A lower bound on the ³S energy of Si¹²⁺, starting from three moments of the distance between electrons

In Si¹²⁺, N = 2 electrons move around a fixed nucleus of charge Z = 14. In atomic units their nonrelativistic Hamiltonian is H = h₁ + h₂ + 1/r₁₂, with h = −½∇² − Z/r. We bound E, the lowest energy with total spin S = 1, orbital angular momentum L = 0 and even parity, in the continuum and not just in a basis set. H conserves those and the z components of S and L, so we fix them all. States and levels of H always mean those of this sector. Working is shown rounded, but the final bounds have been verified in interval arithmetic from the exact integrals. Bounds on E are rounded outwards, and the windows between them come from the printed numbers. Some other working uses unrounded values, so its last digits may not match, and a number printed as zero may only be small.

Shells and pairs
The levels of h are −Z²/2n², which is −98 for the K shell (1s) and −24.5 for the L shell (2s and 2p). Call everything orthogonal to them external, or X. There h ≥ −Z²/18 = −10.889. All the spins are parallel, so the K shell holds at most one electron. The lowest occupation of the shells is KL, with a one-electron energy of −(5/8)Z² = −122.5. Its only ³S term comes from the configuration 1s 2s.

The mean of any function of r₁₂ in a pair state is a combination of the direct and exchange radial integrals F^k and G^k of its k-th Legendre component. For Z = 1 these are:
integral | r₁₂ | 1/r₁₂ | 1/r₁₂²
F⁰(1s,2s) | 1007/162 | 17/81 | 0.09007
G⁰(1s,2s) | −896/19683 | 16/729 | 512/10935

They scale as 1/Z, Z and Z². Here are the pair states at Z = 14, with the mean number of pairs that the ³S term has in each.
pair | number | integrals | ⟨r₁₂⟩ | ⟨1/r₁₂⟩ | ⟨1/r₁₂²⟩
1s2s ³S | 1 | F⁰ − G⁰ | 0.4473 | 2.631 | 8.476

The upper bound
Summed over the pairs, the repulsion is 2.631, so the hydrogenic state has the energy −119.869. With Z − q in place of Z in its orbitals, it has −(5/8)(Z² − q²) + 0.1879(Z − q). That is least at q = 0.150, and gives E ≤ −119.883. Hydrogenic orbitals with the separate charges 14 for 1s and 13.6 for 2s, made orthogonal in order of n, give E ≤ −119.908.

A first lower bound
Bazley's inequality says that 1/r₁₂ ≥ Π(Π r₁₂ Π)⁻¹Π for any projector Π on pair states. Take Π to project on the KL pair states. The resulting Hamiltonian conserves the occupation of the shells. A pair within Π keeps a repulsion of 1/⟨r₁₂⟩. All other pairs keep nothing.

In KL the repulsion kept is 2.236, which gives an energy of −120.264. Each other occupation that occurs in the sector has a floor under its energy.
occupation | floor
KX | −108.889
LX | −35.389
X² | −21.778
Every floor is higher, so E ≥ −120.265.

Spending the spare energy
The other occupations have energy to spare, and we can trade it for more repulsion in the lowest one. Write V = 1/r₁₂, W = Π(Π r₁₂ Π)⁻¹Π and Q = 1 − Π. Bazley's inequality loses Δ = ΠVΠ − W. For any operator Y, expanding (1 − r₁₂Y)†V(1 − r₁₂Y) ≥ 0 gives V ≥ Y + Y† − Y†r₁₂Y. With Y = (1 − τ)W + τVΠ, that is V ≥ ΠVΠ − (1 − τ)²Δ + τ(QVΠ + ΠVQ). The last term takes the pair out of Π, and we remove it by completing a square with any κ > 0:
V ≥ ΠVΠ − (1 − τ)²Δ − τ²σ²/κ − κQ, where σ² = ΠV²Π − (ΠVΠ)².
The best τ is Δκ/(Δκ + σ²), which recovers τΔ. In return, a pair that is outside Π now attracts with strength κ.

For example, 1s2s ³S has Δ = 2.631 − 1/0.4473 = 0.395 and σ² = 8.476 − 2.631² = 1.55. For small κ a class of pairs recovers about κΔ²/σ². Q can be divided as well. Let a pair with both electrons external pay κ′ in place of κ. If σ′² is the share of σ² that comes from such states, then σ²/κ becomes (σ² − σ′²)/κ + σ′²/κ′. Finding σ′² takes further exact integrals, beyond the three moments. Summed over the pairs:
pairs | Δ | σ² | σ′² | Δ²/σ²
KL | 0.395 | 1.55 | 0.194 | 0.10

Each other occupation pays for every pair whose removal leaves the same shells as removing a pair from KL. Its spare energy, the height of its floor above −120.264, has to cover both that payment and the gain in the bound.
occupation | spare energy | payment
KX | 11.38 | κ
LX | 84.88 | κ
X² | 98.49 | κ′

We optimize the prices in several forms, to two digits, and note which occupation has the least left over.
form | κ | κ′ | least left over | gain
all equal | 11 | 11 | KX | 0.291
all free | 11 | 98 | KX | 0.300

The proof
KL pairs: σ²/κ is 1.36/11 + 0.194/98 = 0.126, so take τ = 0.76 ≈ 0.395/(0.395 + 0.126). The loss is 0.24²·0.395 + 0.76²·0.126 = 0.0953.
So KL keeps a repulsion of 2.631 − 0.095 = 2.536, for an energy of −119.964. After paying, the lowest other floors are −108.889 − 11 = −119.889 for KX, −21.778 − 98 = −119.778 for X² and −35.389 − 11 = −46.389 for LX.

Result
−119.965 ≤ E ≤ −119.908. The window of 0.057 is 2.2% of the hydrogenic state's repulsion, where Bazley's inequality alone left 0.357.